Onsager's bound for Eu³⁰⁺

In atomic units and in the continuum, 33 electrons around a fixed charge 63 have H = Σ (pᵢ²/2 − 63/rᵢ) + Σ 1/rᵢⱼ, with 528 pairs. Bound the lowest energy E.

Final and intermediate bounds are rounded outwards (lower ones down, upper ones up), with their coefficients rounded in the safe direction. Gaps and percentages come from the printed numbers.

1. Bare shells. The repulsion is positive and can be dropped. The levels −3969/(2n²), with 2n² places each, fill as 2, 8, 18, 5, so E ≥ −(3969/2)·(2 + 8/4 + 18/9 + 5/16) = −400869/32 ≥ −12528.

2. Screened shells. Let v = δ/(e^(δr) − 1). Lowering the centrifugal 1/r² to v² + δv makes −63v solvable (Eckart), with levels −(63/n − nδ/2)²/2 for all ℓ < n. Once n²δ ≥ 126 a level counts as 0, which is higher. Their filled sum is at least
S = −(63 − δ/2)² − 4(63/2 − δ)² − 9(21 − 3δ/2)² = −11907 + 882δ − 49δ²/2, if δ ≥ 63/8, which unbinds n = 4 and leaves 5 of the 33 at zero energy.
A cloud with potential Q(1/r − v) turns p²/2 − 63/r into Q/63 of the screened operator plus 1 − Q/63 of the bare one, and each is filled separately.

3. One kernel for everything. The kernel w = 1/r − v has a positive Fourier transform (Mathieu's inequality), and w(0) = δ/2. So the w-energy of 33 unit charges and a central −Q, self-energies included, isn't negative: Σ 1/rᵢⱼ ≥ QΣ w(rᵢ) − (33 + Q²)δ/4. Here and below, the rows show the best Q from a scan of integers, and a few others.
Q = 16: E ≥ (16/63)S − (47/63)·12528 − (33/4 + 256/4)δ ≥ −12371 + 151.7δ − 6.223δ², at least −11447 for δ = 12.
Q = 21: E ≥ (1/3)S − (2/3)·12528 − (33/4 + 441/4)δ ≥ −12321 + 175.5δ − 8.167δ², at least −11379 for δ = 11.
Q = 33: E ≥ (11/21)S − (10/21)·12528 − (33/4 + 1089/4)δ ≥ −12203 + 181.5δ − 12.84δ², at least −11571 for δ = 7.9.

4. Onsager's inequality. The kernel (1 − e^(−μr))/r < 1/r is positive definite, and completing its square about a potential u(r)/r with u(0) = 0 gives Σ 1/rᵢⱼ ≥ Σ u(rᵢ)/rᵢ − ½∫(u′² + u″²/μ²)dr − 33μ/2. For u = Q(1 − rv) the integral term is Q²(δ + δ³/(5μ²))(15 − π²)/36, and (15 − π²)/36 < 1/7. The best μ/δ is near (4Q²/1155)^(1/3).
Q = 16, μ = 0.96δ: E ≥ (16/63)S − (47/63)·12528 − (256/7 + 256/(35·0.96²) + 33·0.96/2)δ ≥ −12371 + 163.6δ − 6.223δ², at least −11296 for δ = 13.
Q = 24, μ = 1.3δ: E ≥ (8/21)S − (13/21)·12528 − (576/7 + 576/(35·1.3²) + 33·1.3/2)δ ≥ −12292 + 222.5δ − 9.334δ², at least −10967 for δ = 12.
Q = 33, μ = 1.6δ: E ≥ (11/21)S − (10/21)·12528 − (1089/7 + 1089/(35·1.6²) + 33·1.6/2)δ ≥ −12203 + 267.8δ − 12.84δ², at least −10809 for δ = 10.
Q = 37, μ = 1.7δ: E ≥ (37/63)S − (26/63)·12528 − (1369/7 + 1369/(35·1.7²) + 33·1.7/2)δ ≥ −12164 + 280.8δ − 14.39δ², at least −10795 for δ = 9.8.

5. A trial state. For this bound, take the filling 1s² 2p⁶ 2s² 3d¹⁰ 3s² 3p⁶ 4f⁵, which needn't be the atom's own. Average over determinants and drop exchange. By Newton's theorem each pair repels by at most ⟨1/r⟩ of its later member, so each subshell sees a point charge Z* and can be hydrogenic. Within a nodeless one there is a further factor 1 − C(4n, 2n)/16ⁿ, at most 5/8 for 1s, 0.73 for 2p, 0.78 for 3d and 0.81 for 4f. Some combination of hydrogenic 2p and 3p is orthogonal to the 2p already chosen, and serves as 3p with energy at most −Z*²/18; likewise for 2s and 3s.
1s²: Z* = 63 − 5/16 = 62.6875, energy −2·62.6875²/2 ≤ −3929
2p⁶: Z* = 63 − 2 − 2.5·0.73 = 59.175, energy −6·59.175²/8 ≤ −2626
2s²: Z* = 63 − 8 − 0.5 = 54.5, energy −2·54.5²/8 ≤ −742
3d¹⁰: Z* = 63 − 10 − 4.5·0.78 = 49.49, energy −10·49.49²/18 ≤ −1360
3s²: Z* = 63 − 20 − 0.5 = 42.5, energy −2·42.5²/18 ≤ −200
3p⁶: Z* = 63 − 22 − 2.5 = 38.5, energy −6·38.5²/18 ≤ −494
4f⁵: Z* = 63 − 28 − 2·0.81 = 33.38, energy −5·33.38²/32 ≤ −174
The sum gives E ≤ −9525.

Result: −10795 ≤ E ≤ −9525. Relative to the trial state's total binding, 9525, the gaps are 31.5% (no repulsion), 19.5% (Onsager, one kernel) and 13.3% (Onsager). Screening with Q = 37 closes 57.7% of the first gap.

Uncertified slack: at Q = 37 and δ = 9.8 the true one-particle levels are 1s² −1810.2, 2s² −342.8, 2p⁶ −338.3, 3s² −99.8, 3p⁶ −96.1, 3d¹⁰ −88.4, 4s² −39.4, 4p³ −37.4. They sum to about −8187, against (37/63)S − (26/63)·12528 ≈ −8469, so step 2 loses 282. A numerical mean field with exchange gives −9957, which is 432 below the trial bound. That leaves 556 of the gap 1270 to Onsager's step and that estimate's own error.

Second case. Onsager's bound for Rn⁵³⁺. 33 electrons around a fixed charge 86 have H = Σ (pᵢ²/2 − 86/rᵢ) + Σ 1/rᵢⱼ, with 528 pairs.

1. Bare shells. The levels −3698/n², with 2n² places each, fill as 2, 8, 18, 5, so E ≥ −3698·(2 + 8/4 + 18/9 + 5/16) = −186749/8 ≥ −23344.

2. Screened shells. Their filled sum is at least
S = −(86 − δ/2)² − 4(43 − δ)² − 9(86/3 − 3δ/2)² = −22188 + 1204δ − 49δ²/2, if δ ≥ 43/4, which unbinds n = 4 and leaves 5 of the 33 at zero energy.

3. Onsager's inequality. The kernel (1 − e^(−μr))/r < 1/r is positive definite, and completing its square about a potential u(r)/r with u(0) = 0 gives Σ 1/rᵢⱼ ≥ Σ u(rᵢ)/rᵢ − ½∫(u′² + u″²/μ²)dr − 33μ/2. The best μ/δ is near (4Q²/1155)^(1/3).
Q = 16, μ = 0.96δ: E ≥ (8/43)S − (35/43)·23344 − (256/7 + 256/(35·0.96²) + 33·0.96/2)δ ≥ −23129 + 163.6δ − 4.559δ², at least −21662 for δ = 18.
Q = 24, μ = 1.3δ: E ≥ (12/43)S − (31/43)·23344 − (576/7 + 576/(35·1.3²) + 33·1.3/2)δ ≥ −23022 + 222.5δ − 6.838δ², at least −21213 for δ = 16.
Q = 33, μ = 1.6δ: E ≥ (33/86)S − (53/86)·23344 − (1089/7 + 1089/(35·1.6²) + 33·1.6/2)δ ≥ −22901 + 267.8δ − 9.402δ², at least −20995 for δ = 14.
Q = 37, μ = 1.7δ: E ≥ (37/86)S − (49/86)·23344 − (1369/7 + 1369/(35·1.7²) + 33·1.7/2)δ ≥ −22847 + 280.8δ − 10.55δ², at least −20980 for δ = 13.

4. A trial state.
1s²: Z* = 86 − 5/16 = 85.6875, energy −2·85.6875²/2 ≤ −7342
2p⁶: Z* = 86 − 2 − 2.5·0.73 = 82.175, energy −6·82.175²/8 ≤ −5064
2s²: Z* = 86 − 8 − 0.5 = 77.5, energy −2·77.5²/8 ≤ −1501
3d¹⁰: Z* = 86 − 10 − 4.5·0.78 = 72.49, energy −10·72.49²/18 ≤ −2919
3s²: Z* = 86 − 20 − 0.5 = 65.5, energy −2·65.5²/18 ≤ −476
3p⁶: Z* = 86 − 22 − 2.5 = 61.5, energy −6·61.5²/18 ≤ −1260
4f⁵: Z* = 86 − 28 − 2·0.81 = 56.38, energy −5·56.38²/32 ≤ −496
The sum gives E ≤ −19058.

Result: −20980 ≤ E ≤ −19058. Relative to the trial state's total binding, 19058, the gaps are 22.5% (no repulsion) and 10.1% (Onsager). Screening with Q = 37 closes 55.2% of the first gap.

Uncertified slack: at Q = 37 and δ = 13 the true one-particle levels are 1s² −3466.6, 2s² −719.9, 2p⁶ −714.1, 3s² −247.7, 3p⁶ −242.9, 3d¹⁰ −232.8, 4s² −113.3, 4p³ −110.2. They sum to about −17496, against (37/86)S − (49/86)·23344 ≈ −17894, so step 2 loses 398. A numerical mean field with exchange gives −19730, which is 672 below the trial bound. That leaves 852 of the gap 1922 to Onsager's step and that estimate's own error.

Third case. Onsager's bound for Db⁷²⁺. 33 electrons around a fixed charge 105 have H = Σ (pᵢ²/2 − 105/rᵢ) + Σ 1/rᵢⱼ, with 528 pairs.

1. Bare shells. The levels −11025/(2n²), with 2n² places each, fill as 2, 8, 18, 5, so E ≥ −(11025/2)·(2 + 8/4 + 18/9 + 5/16) ≥ −34798.

2. Screened shells. Their filled sum is at least
S = −(105 − δ/2)² − 4(105/2 − δ)² − 9(35 − 3δ/2)² = −33075 + 1470δ − 49δ²/2, if δ ≥ 105/8, which unbinds n = 4 and leaves 5 of the 33 at zero energy.

3. Onsager's inequality. The kernel (1 − e^(−μr))/r < 1/r is positive definite, and completing its square about a potential u(r)/r with u(0) = 0 gives Σ 1/rᵢⱼ ≥ Σ u(rᵢ)/rᵢ − ½∫(u′² + u″²/μ²)dr − 33μ/2. The best μ/δ is near (4Q²/1155)^(1/3).
Q = 16, μ = 0.96δ: E ≥ (16/105)S − (89/105)·34798 − (256/7 + 256/(35·0.96²) + 33·0.96/2)δ ≥ −34536 + 163.6δ − 3.734δ², at least −32745 for δ = 22.
Q = 24, μ = 1.3δ: E ≥ (8/35)S − (27/35)·34798 − (576/7 + 576/(35·1.3²) + 33·1.3/2)δ ≥ −34405 + 222.5δ − 5.6δ², at least −32195 for δ = 20.
Q = 33, μ = 1.6δ: E ≥ (11/35)S − (24/35)·34798 − (1089/7 + 1089/(35·1.6²) + 33·1.6/2)δ ≥ −34257 + 267.8δ − 7.7δ², at least −31930 for δ = 17.
Q = 37, μ = 1.7δ: E ≥ (37/105)S − (68/105)·34798 − (1369/7 + 1369/(35·1.7²) + 33·1.7/2)δ ≥ −34191 + 280.8δ − 8.634δ², at least −31909 for δ = 16.

4. A trial state.
1s²: Z* = 105 − 5/16 = 104.6875, energy −2·104.6875²/2 ≤ −10959
2p⁶: Z* = 105 − 2 − 2.5·0.73 = 101.175, energy −6·101.175²/8 ≤ −7677
2s²: Z* = 105 − 8 − 0.5 = 96.5, energy −2·96.5²/8 ≤ −2328
3d¹⁰: Z* = 105 − 10 − 4.5·0.78 = 91.49, energy −10·91.49²/18 ≤ −4650
3s²: Z* = 105 − 20 − 0.5 = 84.5, energy −2·84.5²/18 ≤ −793
3p⁶: Z* = 105 − 22 − 2.5 = 80.5, energy −6·80.5²/18 ≤ −2160
4f⁵: Z* = 105 − 28 − 2·0.81 = 75.38, energy −5·75.38²/32 ≤ −887
The sum gives E ≤ −29454.

Result: −31909 ≤ E ≤ −29454. Relative to the trial state's total binding, 29454, the gaps are 18.1% (no repulsion) and 8.3% (Onsager). Screening with Q = 37 closes 54.1% of the first gap.

Uncertified slack: at Q = 37 and δ = 16 the true one-particle levels are 1s² −5227.8, 2s² −1126.6, 2p⁶ −1119.4, 3s² −411.8, 3p⁶ −405.8, 3d¹⁰ −393.3, 4s² −198.6, 4p³ −194.7. They sum to about −27598, against (37/105)S − (68/105)·34798 ≈ −28113, so step 2 loses 515. A numerical mean field with exchange gives −30324, which is 870 below the trial bound. That leaves 1070 of the gap 2455 to Onsager's step and that estimate's own error.